Bosons with pair hopping on the rock-salt lattice at filling 1

Each site of the infinite rock-salt lattice (simple cubic, with A and B sites alternating) holds any number of bosons, n = b†b. An A site (1/2 of all) has 6 neighbours, and a B site has 6 neighbours.
H = −Σ_⟨ij⟩ K_ij + Σ u_i, with K_ij = b_i†b_j + (2/3)b_i†²b_j² + h.c. and u = 10n(n − 1), to which B sites add 5n.
Bound e, the lowest energy per site at mean density ⟨n⟩ = 1.

Bounds and percentage ranges are rounded outwards (lower ends down, upper ends up). Gaps and other percentages come from the printed numbers.

Anderson's bound writes H as a sum of overlapping cluster Hamiltonians h, each at least its lowest level. A chemical potential handles the density: replacing u by v = u − 1.4n shifts e by −1.4. Each h conserves N = Σ n, so small N can be diagonalized (levels at or near the minimum are rounded down, to certified floors). For the tail of large N, h is bounded by a sum of one-site floors, since K_ij ≤ κ_i + κ_j with κ = (1/3)n + (2/3)n².
A bond, from A to B, has h = −K₁₂ + (1/6)v₁ + (1/6)v₂. On |0, 2⟩, |1, 1⟩, |2, 0⟩ it is [68/15, −√2, −4/3; −√2, 11/30, −√2; −4/3, −√2, 43/15]. For N = 0…2 the lowest levels are 0, −0.9, −0.9024. For whole n the floor is n² − (67/30)n ≥ n − 37/15 on A and n² − 1.4n ≥ n − 1.4 on B, so h ≥ N − 58/15, which is at least −0.8667 from N = 3 on. So e ≥ 1.4 + 3 × (−0.9024) ≥ −1.308.

For the star of bonds around an A site, let h be 0.68u − 4.51n at the centre, plus the mean of 0.59u − 3.43n − 3.84K over its 6 neighbours. For N = 0…10 the lowest levels are 0, −5.009, −6, −6.788, −7.398, −7.829, −8.065, −8.0772, −7.831, −7.333, −6.594, and none is below −5.624 from there to N = 15. For whole n the floor is 4.24n² − 12.59n ≥ 1.4n − 11.02 on the centre and (167/300)n² − (383/300)n ≥ 1.4n − 469/150 on each of 6 tips, so h ≥ 1.4N − 29.78, which is at least −7.38 from N = 16 on.
For the star of bonds around a B site, let h be 0.41u − 2.84n at the centre, plus the mean of 0.32u − 1.76n − 2.16K over its 6 neighbours. For N = 0…10 the lowest levels are 0, −1.458, −2.227, −2.851, −3.366, −3.776, −4.072, −4.2279, −4.215, −4.054, −3.759, and none is below −3.337 from there to N = 18. For whole n the floor is 2.66n² − 5.61n ≥ 0.6n − 3.55 on the centre and (22/75)n² − (71/75)n ≥ 0.6n − 2 on each of 6 tips, so h ≥ 0.6N − 15.55, which is at least −4.15 from N = 19 on.
The stars add up to H with u replaced by u − 6.27n, so e ≥ 6.27 + 1/2 × (−8.0772) + 1/2 × (−4.2279) ≥ 0.117.

Trial states bound e from above. The best Gutzwiller product of one-site states that was found has probabilities P(0), P(1), … ≈ 0.147, 0.633, 0.189, 0.028, 0.003, <0.001, … with |⟨b⟩| = 0.94 on A, and 0.277, 0.575, 0.128, 0.019, 0.001, <0.001, … with |⟨b⟩| = 0.88 on B. From its unrounded amplitudes, on-site energy 7.091 and hopping −6.455 give e ≤ 0.636. Products of clusters of 2 sites, holding 1/6 of the bonds, give 0.617. Those of 4 sites, holding 1/3 of the bonds, give 0.597.

In the table, a cluster's bonds first have equal weights within a class, each with its share of its ends. Then each u, n and bond gets its own weight. The chemical potential is optimized for every entry. Sectors up to the listed N are certified one by one, on symmetric states, which hold the lowest level by Perron–Frobenius. Gaps from the reweighted bounds to 0.597 are relative to T = 6.42, the size of the hopping energy in the cluster product.
clusters | sites | N ≤ | states in the largest sector | e ≥ (equal) | e ≥ (reweighted) | gap | seconds
bonds | 2 | 24 | 25 | −1.308 | −1.308 | 30% | 0.1
4-rings | 4 | 8 | 55 | −0.375 | −0.375 | 15% | 0.07
two 4-rings on one bond | 6, 6 | 13 | 4368 | −0.105 | −0.062 | 10% | 4
stars | 7, 7 | 19 | 1231 | 0.108 | 0.124 | 7.4% | 2

Once averaged over the lattice's symmetries, a state has the same ⟨n⟩, ⟨u⟩ and ⟨K⟩ throughout each class, and reweighting exploits that. The optimum of the equally weighted stars has these uncertified averages:
part | averages | its best share of the class's u or K
α: 1 A site of degree 6 | ⟨n⟩ = 1.13, ⟨u⟩ = 6.08 | 0.68
β: 6 B sites of degree 1 | ⟨n⟩ = 0.98, ⟨u⟩ = 8.83 | 0.59
6 bonds α–β | ⟨K⟩ = 2.33 | 0.64
γ: 1 B site of degree 6 | ⟨n⟩ = 0.86, ⟨u⟩ = 7.32 | 0.41
δ: 6 A sites of degree 1 | ⟨n⟩ = 1.03, ⟨u⟩ = 3.74 | 0.32
6 bonds γ–δ | ⟨K⟩ = 1.92 | 0.36
After reweighting, ⟨u⟩ = 5.29 on A sites, ⟨u⟩ = 7.87 on B sites and ⟨K⟩ = 2.15 on bonds. Leaving the weights of n, of u or of the bonds unoptimized gives 0.114, 0.112 or 0.123. With all weights free, also making equivalent sites agree on every P(n) up to n = 4 adds nothing visible. Thus 0.124 ≤ e ≤ 0.597, and the Gutzwiller bound is too high by 0.60% to 8.0% of T.

With the hopping scaled by s, using reweighted stars:
s | e ≥ | Gutzwiller e ≤ | its largest |⟨b⟩|
1/4 | 2.450 | 2.500 | 0
1/2 | 2.221 | 2.500 | 0
3/4 | 1.504 | 1.995 | 0.79
5/4 | −1.642 | −1.149 | 0.99
As e is concave in s, the true hopping energy at s = 1 is at least (−1.642 − 0.597)/0.25 = −8.956 and at most (0.597 − 1.504)/0.25 = −3.628.